The dipole moment μ_z of H₂BCH₂⁻ from energy bounds alone

H₂BCH₂⁻ has the twofold axis z pointing from B to C, and its two ends twisted by τ from the planar (yz) form. It has B–H = 1.24 Å, B–C = 1.46 Å, C–H′ = 1.11 Å, ∠HBC = 122°, ∠H′CB = 124° and τ = 0°. Ĥ is the Coulomb Hamiltonian of 8 electrons (8 more are frozen) in 9 orbitals: 1b₂² 5a₁² 2b₂² 1b₁² of Hartree–Fock (RHF) in aug-cc-pVDZ, and the lowest 5 of the 6 virtual combinations closest to the STO-3G space. Its rounded integrals define a finite-basis problem, not the continuum one. Energies are in mEh, with totals counted from E(RHF) = −64.841 Eh. The Fock levels are 1b₂ −330, 5a₁ −257 (36% on C), 2b₂ −211 (53% on H), 1b₁ −70 (67% on C), 2b₁ 557 (68% on B), 3b₂ 785 (29% on H′), 6a₁ 849, 7a₁ 864 (35% on B) and 4b₂ 1061 (35% on B). Percentages are uncertified weights of orbitals on sets of like atoms and, below, of vectors in excitations i → a of the RHF determinant (only the largest are listed).

ψ is the lowest of 1408 ¹A₁ states (in C₂v), and A is the dipole moment μ_z, Σqz over all charges q, about the centre of nuclear charge (in D). Operators are projected on these states. Enclose ⟨A⟩ in ψ from the concavity of the lowest energy of Ĥ + λA, using a sharp floor under the second level and these trial states, found anew at each λ in fixed orbitals: configuration interaction with at most a given number of unpaired electrons, the seniority. Bounds are rounded outwards. Widths are taken from the printed bounds; other table entries, intermediate steps and diagnostics use unrounded values.

As exceptions, the worked example's bounds on ⟨A⟩, its δ, each λ* and ratios quoted in the text come from the printed numbers. The Ritz bound U is rounded up, and Temple's L down.

Shell by shell, RHF gives −0.460 (frozen electrons) − 2×2.985 (1b₂) + 2×1.156 (5a₁) + 2×3.959 (2b₂) − 2×1.400 (1b₁) ≈ 1.00. A's spectrum lies between A₋ = −37.4 and A₊ = 40.3. With ψ as a trial state, the lowest ¹A₁ level of Ĥ + λ(A − 1) obeys E₀(λ) ≤ E₀(0) + λ(⟨A⟩ − 1). So ⟨A⟩ is enclosed by a Ritz bound U ≥ E₀(0) and Temple's L = E − σ²/(β − E) ≤ E₀(±λ), where E and σ are a trial state's mean energy and spread. β is the second level (at λ = 0, 91% 1b₁ → 2b₁) rounded down, and is proved by an untimed Cholesky factorization after lifting the lowest state. λ is in mEh per D.

Seniority 2 (476 functions) has U = −26.5. At λ = 20, L = −45.59 − 170.82²/(369 + 45.59) ≈ −116.0, so ⟨A⟩ ≥ 1 + (−116.0 + 26.5)/20 ≈ −3.5. At λ = −20, L = −56.81 − 170.09²/(338 + 56.81) ≈ −130.1, so ⟨A⟩ ≤ 1 + (−26.5 + 130.1)/20 ≈ 6.2.
λ | E | σ | β | L | ⟨A⟩
−100 | −527.7 | 476 | −323 | −1633.2 | ≤ 17.1
−50 | −179.5 | 229 | 172 | −328.7 | ≤ 7.1
−20 | −56.8 | 170 | 338 | −130.1 | ≤ 6.2
−10 | −35.6 | 167 | 357 | −106.9 | ≤ 9.1
−5 | −29.5 | 167 | 362 | −100.9 | ≤ 15.9
0 | −26.5 | 167 | 366 | −98.0 | –
5 | −26.7 | 168 | 368 | −98.2 | ≥ −13.4
10 | −30.0 | 168 | 369 | −101.2 | ≥ −6.5
20 | −45.6 | 171 | 369 | −116.0 | ≥ −3.5
50 | −149.9 | 212 | 289 | −252.3 | ≥ −3.6
100 | −465.9 | 398 | −338 | −1706.9 | ≥ −15.9

Summed over excited states, the uncertified curvature −E₀″(0) is χ = 2×3.93²/409 (91% 1b₁ → 2b₁) + 2×2.79²/703 (86% 2b₂ → 3b₂) + 2×2.22²/756 (66% 5a₁ → 6a₁) + 2×2.20²/787 (35% 5a₁ → 7a₁) + … ≈ 0.128. If the uncertainty δ = U − L(0) = 71.5 and χ stayed constant, ±λ would give a width of 2δ/λ + χλ, which is least, 8.6, at λ* = √(143.0/0.128) ≈ 33. Of the actual 9.7, rounding aside, about 57% comes from the errors of L, 26% from curvature and the rest from the error of U.

For each trial space, trying round λ in a range set by λ*, the excitation gap and A's spread, and with the width in units of 0.265, the distance from RHF's 0.998 to the uncertified true 1.263:
trial | dimension | ms each | δ | λ* | best λ tried | lower | upper | width
RHF | 1 | <0.1 | 170 | 52 | ±20 | −10 | 13 | 87
seniority 0 | 126 | 1 | 97 | 39 | ±20 | −6 | 9 | 57
seniority 2 | 476 | 13 | 72 | 33 | ±20 | −3.5 | 6.2 | 37
seniority 4 | 1036 | 120 | 0.61 | 3.1 | ±2 | 0.83 | 1.74 | 3.4
seniority 6 | 1366 | 270 | 0.070 | 1.0 | ±1 | 1.12 | 1.40 | 1.1

From seniority 2 to seniority 6, δ shrinks 1000-fold and the width 35-fold. The RHF value, 0.998, is first excluded by seniority 6, and that proves that correlation in this space raises ⟨A⟩ by 0.12 to 0.41 D. ⟨A⟩ is positive, as seniority 4 is the first to prove. Of the uncertified shift, 0.265, changes of occupation (chiefly 1b₂ −0.015, 2b₂ −0.014, 1b₁ −0.032, 2b₁ +0.032 and 3b₂ +0.013) supply 0.080. The other 0.185 is off-diagonal, A_pq times the density matrix, with its largest term from 1b₁–2b₁ (2×3.01×0.0335 ≈ 0.20).